A ground-state bootstrap for a spin-½ chain with XXX, XZ and ZX terms

Each site n ∈ ℤ has a spin ½, with Pauli matrices Xₙ, Yₙ, Zₙ, and

H = Σₙ [−XₙXₙ₊₁Xₙ₊₂ + XₙZₙ₊₁ + 0.75 ZₙXₙ₊₁].

Without a trial state, bound ⟨XₙXₙ₊₁Xₙ₊₂⟩ and the energy per site, e, in every translation-invariant ground state.

Bounds are rounded outwards (lower ones down, upper ones up). Widths and percentages come from the printed bounds.

A ground state is stationary and no local operator A can lower its energy, so ⟨[H, A]⟩ = 0 and ⟨A†[H, A]⟩ ≥ 0. Here

[H, Xₙ] = 2i(Xₙ₋₁Yₙ + 0.75YₙXₙ₊₁),
[H, Yₙ] = 2i(−Xₙ₋₁Xₙ + 0.75Zₙ₋₁Zₙ − 0.75XₙXₙ₊₁ + ZₙZₙ₊₁ − Xₙ₋₂Xₙ₋₁Zₙ − Xₙ₋₁ZₙXₙ₊₁ − ZₙXₙ₊₁Xₙ₊₂),
[H, Zₙ] = 2i(−0.75Zₙ₋₁Yₙ − YₙZₙ₊₁ + Xₙ₋₂Xₙ₋₁Yₙ + Xₙ₋₁YₙXₙ₊₁ + YₙXₙ₊₁Xₙ₊₂).

A semidefinite program over locally translation-invariant density matrices on four spins gives only ⟨XₙXₙ₊₁Xₙ₊₂⟩ ≥ −1. Each line adds one equation, or the real part of one inequality, rescaled and with its strings translated to the origin. It was picked for its gain and brevity, from up to 12 violated ones tried at that step. Its value at the previous optimum and the program's new bound follow. Any last steps that gained almost nothing are left out.
- A = 3Z₁ + iY₁Z₂: ⟨24X₁Z₂ + 15Z₁X₂ + 9Z₁Z₃ − 58X₁X₂X₃ − 12X₁X₂Z₄⟩ ≤ −12 (was 58.00), and now ⟨XₙXₙ₊₁Xₙ₊₂⟩ ≥ −0.235.
- A = X₁Y₂: ⟨4X₁ + 4Z₁X₂ + 4X₁Z₃ + 3X₁X₂X₃ − 4X₁Y₂Y₃ − 4X₁Z₂Z₃ + 4X₁Z₂X₃X₄⟩ = 0 (was −2.99), and now ⟨XₙXₙ₊₁Xₙ₊₂⟩ ≥ −0.219.
- A = Y₁Z₂ − 3iZ₁X₂: ⟨12X₁ + 12X₁Z₂ + 45Z₁X₂ − 12X₁Z₃ − 125X₁X₂X₃ − 12X₁Y₂Y₃ − 12X₁Z₂Z₃ + 12X₁Z₂X₃X₄⟩ ≤ 0 (was 7.75), and now ⟨XₙXₙ₊₁Xₙ₊₂⟩ ≥ −0.206.
- A = Y₁: ⟨7X₁X₂ − 7Z₁Z₂ + 4X₁X₂Z₃ + 4X₁Z₂X₃ + 4Z₁X₂X₃⟩ = 0 (was −2.14), and now ⟨XₙXₙ₊₁Xₙ₊₂⟩ ≥ −0.202.

Starting afresh from ⟨XₙXₙ₊₁Xₙ₊₂⟩ ≤ 1:
- A = Y₁X₂: ⟨3X₁ + 4X₁Z₂ + 4Z₁X₃ + 4X₁X₂X₃ − 3Y₁Y₂X₃ − 3Z₁Z₂X₃ + 4X₁X₂Z₃X₄⟩ = 0 (was 4.00), and now ⟨XₙXₙ₊₁Xₙ₊₂⟩ ≤ 0.944.
- A = X₁Y₂: ⟨4X₁ + 4Z₁X₂ + 4X₁Z₃ + 3X₁X₂X₃ − 4X₁Y₂Y₃ − 4X₁Z₂Z₃ + 4X₁Z₂X₃X₄⟩ = 0 (was 1.17), and now ⟨XₙXₙ₊₁Xₙ₊₂⟩ ≤ 0.938.
- A = 3X₂ − iX₁Y₂: ⟨8X₁Z₂ + 5Z₁X₂ + 3X₁X₃ − 2X₁X₂X₃⟩ ≤ −4 (was −3.56), and now ⟨XₙXₙ₊₁Xₙ₊₂⟩ ≤ 0.931.

Starting afresh from e ≤ 1.487:
- A = X₂ + iY₂ − 2iX₁Y₂: ⟨14X₁ + 16Z₁ − 16X₁X₂ − 60X₁Z₂ − 21Z₁X₂ − 28X₁X₃ + 60X₁X₂X₃ + 16X₁X₂Z₃ + 12X₁Z₂X₃ − 16X₁X₂X₃X₄⟩ ≥ 16 (was −137.68), and now e ≤ 0.351.
- A = Y₁Y₂ − 3iZ₁Y₂: ⟨18Z₁ − 24X₁X₂ + 44X₁Z₂ + 87Z₁X₂ − 80X₁X₂X₃ + 24X₁X₂Z₃ + 18X₁Z₂X₃ − 24X₁X₂X₃X₄⟩ ≤ 0 (was 72.51), and now e ≤ 0.084.
- A = Y₁ − iZ₁Z₂: ⟨8X₁Z₂ + 3Y₁Y₂ + 6Z₁X₂ + 3Z₁Z₃ − 10X₁X₂X₃ − 4X₁X₂Z₄⟩ ≤ −4 (was 1.94), and now e ≤ 0.006.

The state may be averaged over complex conjugation and over the Pauli strings that commute with H, which settles many equations. With the remaining ones that fit the window (for single strings A within it), and the inequalities of all A on k adjacent spins, the bounds are as follows. Widths are those of e, relative to the estimate |e| ≈ 1.44307 from the trial state below.

spins | k | equations | ⟨XₙXₙ₊₁Xₙ₊₂⟩ | e | width / |e| | time
3 | 1 | 1 | −0.365 to 1 | −1.591 to 0.001 | 110% | 0.07 s
4 | 2 | 6 | −0.112 to 0.835 | −1.487 to −0.627 | 60% | 0.1 s
5 | 3 | 28 | 0.095 to 0.732 | −1.44761 to −0.906 | 38% | 2 s
6 | 3 | 120 | 0.152 to 0.678 | −1.44761 to −0.939 | 35% | 27 s

A matrix-product state of bond dimension 16 has ⟨XₙXₙ₊₁Xₙ₊₂⟩ = 0.6625 and proves e ≤ −1.44307. On five spins:

conditions | ⟨XₙXₙ₊₁Xₙ₊₂⟩
equations only | −0.885 to 0.885
equations, k = 1 | −0.230 to 0.884
equations, k = 2 | −0.043 to 0.815
equations, k = 3 | 0.095 to 0.732
e ≤ −1.44307 only | 0.560 to 0.715
equations, k = 3, e ≤ −1.44307 | 0.619 to 0.665

The interval from commutators, of width 0.637, is 4.1 times wider than the one from the trial energy, of width 0.155. On five spins positivity alone gives e ≥ −1.44860, and commutators raise that to −1.44761, closing about 18% of its gap to −1.44307. Without a trial state, the best bounds are 0.152 ≤ ⟨XₙXₙ₊₁Xₙ₊₂⟩ ≤ 0.678 and −1.44761 ≤ e ≤ −0.939. They come from the first table's row for six spins. The programs' certificates are not printed.